Bounds on Li₂H₂⁶⁺ (regular tetrahedron, R = 1.25 bohr) carried over from other molecules

Two electrons move in the continuum around fixed nuclei: Li(1), Li(2), H(1) and H(2) form a regular tetrahedron of edge R, where R = 1.25. In atomic units Ĥ = h₁ + h₂ + 1/r₁₂, with h = −∇²/2 − 3/r_Li(1) − 3/r_Li(2) − 1/r_H(1) − 1/r_H(2). Energies omit the nuclear repulsion, 1/1.25 + 4·3/1.25 + 9/1.25 = 17.6. The point group is C2v, with Li(1) at (0.63, 0, 0.22), Li(2) at (−0.63, 0, 0.22), H(1) at (0, −0.63, −0.66) and H(2) at (0, 0.63, −0.66). How well do certified results for other charges and sizes bound the energy E of its lowest singlet and triplet, with no new integral?

Bounds are rounded outwards (lower ones down, upper ones up), with L/κ and its weighted sum rounded down. Percentages come from the printed numbers.

Let another molecule have the certified lower bound L, and fit on some of these centres when enlarged κ times. Scaling gives κT − ΣZ/r + 1/r₁₂ ≥ L/κ with its charges Z, where T is the kinetic energy. Averaging over equivalent placings shares those charges out. From a library of solved molecules of comparable charge and size, a linear program picks some, with weights w that use no more repulsion than Ĥ has (Σw ≤ 1), and leave a share t = 1 − Σwκ ≥ 0 of T. If charges totalling z are missing once w is rounded down, they and tT are bounded like a hydrogenic atom, which costs z²/t for singlets and 5z²/(8t) for triplets. Then E is at least Σ wL/κ less that cost. Each row names a molecule, its charges and the centres that it is put on, and κ is the first two centres' distance here over that in the molecule (rounded up if irrational). The linear program is run with molecules of up to two, three and then four centres, and a run is left out if it closes under a tenth of the remaining gap to the direct upper bound below.

singlets of diatomics | L | κ | Z at Li(1) | Z at H(1) | L/κ | w
B₂⁸⁺ (5, 5) on Li(1), Li(2) | −34.558 | 1.25/1 = 1.25 | 5 | 0 | −27.647 | 0.4
B₂⁸⁺ (5, 5) on Li(1), H(1) | −34.558 | 1.25/1 = 1.25 | 2.5 | 2.5 | −27.647 | 0.4
weighted sum |  | 1 | 3 | 1 | −22.1176 | 0.8

No charge is missing, so E ≥ −22.1176.

singlets of up to three centres | L | κ | Z at Li(1) | Z at H(1) | L/κ | w
Li₂He⁶⁺ (3, 3, 2) on Li(1), Li(2), H(1) | −15.419 | 1.25/1.5 = 5/6 | 3 | 1 | −18.503 | 0.6
Li₂He⁶⁺ (3, 3, 2) on Li(1), Li(2), H(1) | −19.436 | 1.25/1 = 1.25 | 3 | 1 | −15.549 | 0.4
weighted sum |  | 1 | 3 | 1 | −17.3214 | 1

No charge is missing, so E ≥ −17.3214.

singlets of up to four centres | L | κ | Z at Li(1) | Z at H(1) | L/κ | w
Li₂He⁶⁺ (3, 3, 2) on Li(1), Li(2), H(1) | −15.419 | 1.25/1.5 = 5/6 | 3 | 1 | −18.503 | 19/35
Be₂H⁷⁺ (4, 4, 1) on Li(1), Li(2), H(1) | −29.012 | 1.25/0.8 = 1.5625 | 4 | 0.5 | −18.568 | 4/35
Be₂Li⁹⁺ (4, 4, 3) on Li(1), Li(2), H(1) | −34.917 | 1.25/0.8 = 1.5625 | 4 | 1.5 | −22.347 | 4/35
He₂H₂⁴⁺ (2, 2, 1, 1) on Li(1), Li(2), H(1), H(2) | −9.290 | 1.25/1.5 = 5/6 | 2 | 1 | −11.148 | 8/35
weighted sum |  | 1 | 3 | 1 | −17.2686 | 1

No charge is missing, so E ≥ −17.2686. From above, the library's best singlet trial function for this shape, that of He₂H₂⁴⁺ (2, 2, 1, 1) on Li(1), Li(2), H(1), H(2), with κ = 5/6, has T ≤ 3.363, 1/r₁₂ ≤ 0.888 and Σ1/r ≥ 2.587 at Li(1)/Li(2) and 1.595 at H(1)/H(2), so E ≤ 3.363/(5/6)² + (0.888 − 6·2.587 − 2·1.595)/(5/6) ≤ −16.546.

triplets of diatomics | L | κ | Z at Li(1) | Z at H(1) | L/κ | w
B₂⁸⁺ (5, 5) on Li(1), Li(2) | −34.001 | 1.25/1 = 1.25 | 5 | 0 | −27.201 | 0.4
B₂⁸⁺ (5, 5) on Li(1), H(1) | −34.001 | 1.25/1 = 1.25 | 2.5 | 2.5 | −27.201 | 0.4
weighted sum |  | 1 | 3 | 1 | −21.7608 | 0.8

No charge is missing, so E ≥ −21.7608.

triplets of up to three centres | L | κ | Z at Li(1) | Z at H(1) | L/κ | w
Be₂⁶⁺ (4, 4) on Li(1), Li(2) | −22.842 | 1.25/1 = 1.25 | 4 | 0 | −18.274 | 2/15
He₃⁴⁺ (2, 2, 2) on Li(1), Li(2), H(1) | −7.643 | 1.25/2 = 0.625 | 2 | 1 | −12.229 | 0.4
Li₂He⁶⁺ (3, 3, 2) on Li(1), Li(2), H(1) | −15.049 | 1.25/1.5 = 5/6 | 3 | 1 | −18.059 | 0.2
Be₂Li⁹⁺ (4, 4, 3) on Li(1), Li(2), H(1) | −32.043 | 1.25/0.8 = 1.5625 | 4 | 1.5 | −20.508 | 4/15
weighted sum |  | 1 | 3 | 1 | −16.4088 | 1

No charge is missing, so E ≥ −16.4088. From above, the library's best triplet trial function for this shape, that of He₂H₂⁴⁺ (2, 2, 1, 1) on Li(1), Li(2), H(1), H(2), with κ = 5/6, has T ≤ 4.689, 1/r₁₂ ≤ 0.649 and Σ1/r ≥ 2.754 at Li(1)/Li(2) and 1.440 at H(1)/H(2), so E ≤ 4.689/(5/6)² + (0.649 − 6·2.754 − 2·1.440)/(5/6) ≤ −15.753.

Solving this system directly shows the losses. In brackets is each bound's distance from the direct upper bound, relative to the ionization energy (the ion's ground energy, from a separate trial function, less this level's upper bound: −9.098 + 16.928 = 7.830 for ¹A₁, −9.098 + 16.130 = 7.032 for ³B₁):

spin | direct enclosure | direct, without electron repulsion | carried lower bounds | carried upper bound
singlet | [−16.929086, −16.928965] | −18.206 (16%) | −22.1176 (66%), −17.3214 (5.0%), −17.2686 (4.3%) | −16.546 (4.9%)
triplet | [−16.1309358, −16.1308831] | −16.973 (12%) | −21.7608 (80%), −16.4088 (4.0%) | −15.753 (5.4%)

The carried bounds alone put the triplet at least 0.1372 above the singlet.